Spectral gap of a quantum graph with 14 vertices and 21 wires

The wires are BC, BK, CH, DE, FH, IJ, JK of length 1; AB, AD, AK, AL, BL, CG, CJ, DF, EG, EM, FN, GI, HK, IL of length 2. The Hamiltonian is −d²/dx², with ψ continuous and outgoing slopes that add up to zero at each vertex, so λ₁ = 0. Bound the gap λ₂. How far does it rise when two vertices are merged?

Bounds are rounded outwards (lower ones down, upper ones up). Percentages and ratios come from the printed bounds.

Cutting EM or FN disconnects the graph, so rearrangement compares it only with an interval of the same length 35 (Nicaise): λ₂ ≥ π²/1225 ≥ 0.00805.

From above, take ψ linear on each wire, with A = −2, B = −3, C = −2, D = 5, E = 7, F = 4, G = 1, H = 0, I = −3, J = −3, K = −3, L = −4, M = 11, N = 6.

wire | ℓ | ∫ψ′² | ∫ψ | ∫ψ²
AB | 2 | 1/2 | −5 | 38/3
AD | 2 | 49/2 | 3 | 38/3
AK | 2 | 1/2 | −5 | 38/3
AL | 2 | 2 | −6 | 56/3
BC | 1 | 1 | −5/2 | 19/3
BK | 1 | 0 | −3 | 9
BL | 2 | 1/2 | −7 | 74/3
CG | 2 | 9/2 | −1 | 2
CH | 1 | 4 | −1 | 4/3
CJ | 2 | 1/2 | −5 | 38/3
DE | 1 | 4 | 6 | 109/3
DF | 2 | 1/2 | 9 | 122/3
EG | 2 | 18 | 8 | 38
EM | 2 | 8 | 18 | 494/3
FH | 1 | 16 | 2 | 16/3
FN | 2 | 2 | 10 | 152/3
GI | 2 | 8 | −2 | 14/3
HK | 2 | 9/2 | −3 | 6
IJ | 1 | 0 | −3 | 9
IL | 2 | 1/2 | −7 | 74/3
JK | 1 | 0 | −3 | 9
all | 35 | 199/2 | 5/2 | 1505/3

With its mean removed, λ₂ ≤ (199/2)/(1505/3 − (5/2)²/35) = 8358/42125 ≤ 0.1985.

On all such functions, ∫ψ′² − 0.18∫ψ² has the diagonal (1.52, 2.64, 2.64, 1.7, 1.7, 1.7, 1.14, 2.26, 1.7, 2.26, 2.64, 1.14, 0.38, 0.38) and the off-diagonals −1.03 for ℓ = 1 and −0.56 for ℓ = 2. Of its pivots 1.52, 2.43, 2.20, 1.47, 0.980, 1.33, 0.617, 0.581, 0.880, −0.600, 24.5, 1.54, 0.064, 0.103, one is negative, so these functions' gap exceeds 0.18. The rest of a general ψ vanishes at the vertices, adds its energy without a cross term, and costs at least π²/4. By Cauchy–Schwarz, 1/λ₂ ≤ 1/0.18 + 4/π², so λ₂ ≥ 0.1677. Dividing the wires into equal elements, the same two arguments give:

length | nodes | lower | upper | width/upper | time
1 | 28 | 0.1853 | 0.1890 | 2.0% | 2 ms
1/2 | 63 | 0.18587 | 0.18676 | 0.48% | 3 ms
1/4 | 133 | 0.18599 | 0.18622 | 0.12% | 10 ms
1/8 | 273 | 0.186020 | 0.186076 | 0.030% | 50 ms

On a wire of length ℓ, a solution of energy k² is fixed by its end values, which allows an exact count. The number of levels below k² is Σ⌊kℓ/π⌋ plus the number of negative Gaussian pivots of the vertex matrix with diagonal Σ cot kℓ and off-diagonals −1/sin kℓ.

Here every kℓ is below π, so only the pivots count.

k | pivots, A to N | count
0.43131 | 3.43, 5.55, 5.03, 3.32, 2.16, 2.95, 1.24, 0.857, 0.633, −25.8, 19.8, 3.22, 0.047, 8.2×10⁻⁵ | 1
0.43132 | 3.43, 5.55, 5.03, 3.32, 2.16, 2.95, 1.24, 0.856, 0.632, −25.9, 19.7, 3.22, 0.047, −0.00029 | 2

The count alone gives 0.1860283 ≤ λ₂ ≤ 0.1860370, and its lower bound is 23 times the first one.

Merging is one constraint, so the new gap lies between λ₂ and λ₃. The same count gives λ₃ ≤ 0.2351, and is repeated for seven of the 91 pairs, starting where the trial ψ differs most.

merged | trial ψ at its vertices | new λ₂ ≥ | new λ₂ ≤ | change of midpoint
L with M | −4, 11 | 0.22628 | 0.22629 | +22%
G with M | 1, 11 | 0.21660 | 0.21661 | +16%
D with J | 5, −3 | 0.23493 | 0.23494 | +26%
D with M | 5, 11 | 0.19811 | 0.19812 | +6.5%
G with K | 1, −3 | 0.19928 | 0.19929 | +7.1%
C with L | −2, −4 | 0.19284 | 0.19285 | +3.7%
D with N | 5, 6 | 0.18612 | 0.18613 | +0.05%

Among these, the largest rise is 26%, for D with J.